Casimir bounds for Mn₁₃ as a 13-site fragment of the honeycomb lattice

Sites 1, 2, 6, 7, 8, 12, 13 are Mn²⁺ (s = 5/2); sites 3, 4, 5, 9, 10, 11 are Mn³⁺ (s = 2). H = Σ J Sᵢ·Sⱼ over 13 bonds (model values, cm⁻¹):
J = 6 on 2–4, 3–6, 4–7, 6–9, 7–10, 10–12
J = 4 on 1–2, 4–5, 5–8, 6–7, 8–11, 10–11, 12–13
Bound E₀, the lowest of its 4.4×10⁹ energies, by splitting H into solvable pieces.

Bounds, including those in the coupled state's steps, are rounded outwards (lower ones down, upper ones up). Gaps, the slack and its shares come from the printed numbers.

If H is a sum of pieces, E₀ is at least the sum of their lowest eigenvalues. S(A) sums the spins on the sites A, so S(A)² = Σ s(s+1) + 2Σ Sᵢ·Sⱼ. Two such spins of sizes a and b, coupled to c (written a ⊗ b → c), have S(A)·S(B) = [c(c+1) − a(a+1) − b(b+1)]/2. Images are under the 4 symmetries generated by (1 13)(2 12)(4 10)(5 11) and (3 9).

Minimizing each bond, E₀ ≥ −3×4×(5/2)×(5/2 + 1) − 6×6×2×(5/2 + 1) − 2×4×2×(2 + 1) − 2×4×2×(5/2 + 1) = −461. That would need S₄·S(2,5,7) = −2×7 − 6 = −20, below its minimum −16.

A star is a site with some of its neighbours. A linear program shares the couplings among stars:
  2 S₄·S(2,5,7) ≥ −2×2×(7 + 1) = −32; likewise S₁₀·S(7,11,12)
  4 S₇·S(4,6,10) ≥ −4×(5/2)×(13/2 + 1) = −75
  4 S₂·S(1,4) ≥ −4×(5/2)×(9/2 + 1) = −55; likewise S₁₂·S(10,13)
  2 S₅·S(4,8) ≥ −2×2×(9/2 + 1) = −22; likewise S₁₁·S(8,10)
  6 S₆·S(3,9) ≥ −6×(5/2)×(4 + 1) = −75
  2 S₈·S(5,11) ≥ −2×(5/2)×(4 + 1) = −25
Pairs in several pieces get their full J: 4 + 2 = 6 on 2–4, 4–7; 2×2 = 4 on 4–5, 5–8 (and pairs equivalent by symmetry). So E₀ ≥ −2×32 − 75 − 2×55 − 2×22 − 75 − 25 = −393.

Any state's mean energy bounds E₀ from above. A collinear state with 2, 3, 5, 7, 9, 11, 12 down satisfies every bond and gives −6×30 − 3×25 − 2×20 − 2×16 = −327. In a coupled state Sᵢ acts as gᵢS(A) (projection theorem), with g = 1 at first. Joining A to B adds the energy K times the product S(A)·S(B), where K = Σ J gᵢgⱼ over the bonds between them:
  Align S(1,4) to 9/2: g = 4/9 for s = 2 and 5/9 for s = 5/2.
  Align S(3,7,9) to 13/2: g = 4/13 for s = 2 and 5/13 for s = 5/2.
  Align S(5,11) to 4: g = 1/2.
  Align S(10,13) to 9/2: g = 4/9 for s = 2 and 5/9 for s = 5/2.
  S(5,11) with S₈, 4 ⊗ 5/2 → 3/2: product (3.75 − 20 − 8.75)/2 = −12.5, K = 2×4×(1/2) = 4, energy −50; g scales by (20 − 12.5)/3.75 = 2 and −1.
  S(10,13) with S₁₂, 9/2 ⊗ 5/2 → 2: product (6 − 24.75 − 8.75)/2 = −13.75, K = 6×(4/9) + 4×(5/9) = 44/9, energy −605/9; g scales by (24.75 − 13.75)/6 = 11/6 and −5/6.
  S(3,7,9) with S₆, 13/2 ⊗ 5/2 → 4: product (20 − 48.75 − 8.75)/2 = −18.75, K = 2×6×(4/13) + 4×(5/13) = 68/13, energy −1275/13; g scales by (48.75 − 18.75)/20 = 3/2 and −1/2.
  S(3,6,7,9) with S(5,8,11), 4 ⊗ 3/2 → 11/2: product (35.75 − 20 − 3.75)/2 = 6, K = 0, energy 0; g scales by (20 + 6)/35.75 = 8/11 and 3/11.
  S(3,5…9,11) with S(10,12,13), 11/2 ⊗ 2 → 7/2: product (15.75 − 35.75 − 6)/2 = −13, K = 6×(60/143)×(22/27) + 4×(3/11)×(22/27) = 344/117, energy −344/9; g scales by (35.75 − 13)/15.75 = 13/9 and −4/9.
  S₂ with S(3,5…13), 5/2 ⊗ 7/2 → 6: product (42 − 8.75 − 15.75)/2 = 8.75, K = 0, energy 0; g scales by (8.75 + 8.75)/42 = 5/12 and 7/12.
  S(1,4) with S(2,3,5…13), 9/2 ⊗ 6 → 3/2: product (3.75 − 24.75 − 42)/2 = −31.5, K = 4×(5/12)×(5/9) + 6×(5/12)×(4/9) + 4×(91/396)×(4/9) + 6×(35/99)×(4/9) = 3019/891, energy < −106.73.
So E₀ ≤ −50 − 605/9 − 1275/13 − 344/9 − 106.73 < −360.25, with S = 3/2.

method | certified E₀ | relative gap to −375.07
13 bonds | ≥ −461.00 | 23%
+ 21 stars | ≥ −393.00 | 4.8%
+ mixtures of S(A)², S(B)², S(A)·S(B) on pairs, ≤ 6 connected sites, stars or bicliques (0.8 s) | ≥ −393.00 | 4.8%
SDP, ⟨O†O⟩ ≥ 0 for O linear in the spins (39 moments, <0.1 s) | ≥ −471.82 | 26%
SDP, O quadratic (1263 moments, 2 s) | ≥ −376.05 | 0.26%
collinear | ≤ −327.00 | 13%
coupled | ≤ −360.25 | 4.0%
matrix-product state (80 multiplets kept, S = 3/2, 3 s) | ≤ −375.07 | 0

Uncertified ⟨Sᵢ·Sⱼ⟩, averaged over images, in the matrix-product state (coupled state in brackets): −7.81 (−7.47) on 1–2, −5.59 (−5.97) on 2–4, −6.02 (−5.77) on 3–6, −4.20 (−3.05) on 4–5, −5.54 (−4.70) on 4–7, −6.05 (−6.25) on 5–8, −6.21 (−7.21) on 6–7. The last split's slack, −375.07 + 393 = 17.93, divides among its pieces by how far their means in that state (from unrounded correlations) exceed their minima:
piece | mean | minimum | share with images
4 S₇·S(4,6,10) | −69.16 | −75 | 33%
2 S₅·S(4,8) | −20.5 | −22 | 17%
4 S₂·S(1,4) | −53.6 | −55 | 16%
6 S₆·S(3,9) | −72.2 | −75 | 16%
2 S₄·S(2,5,7) | −30.65 | −32 | 15%
2 S₈·S(5,11) | −24.20 | −25 | 4%
Rounding makes the shares total 101%.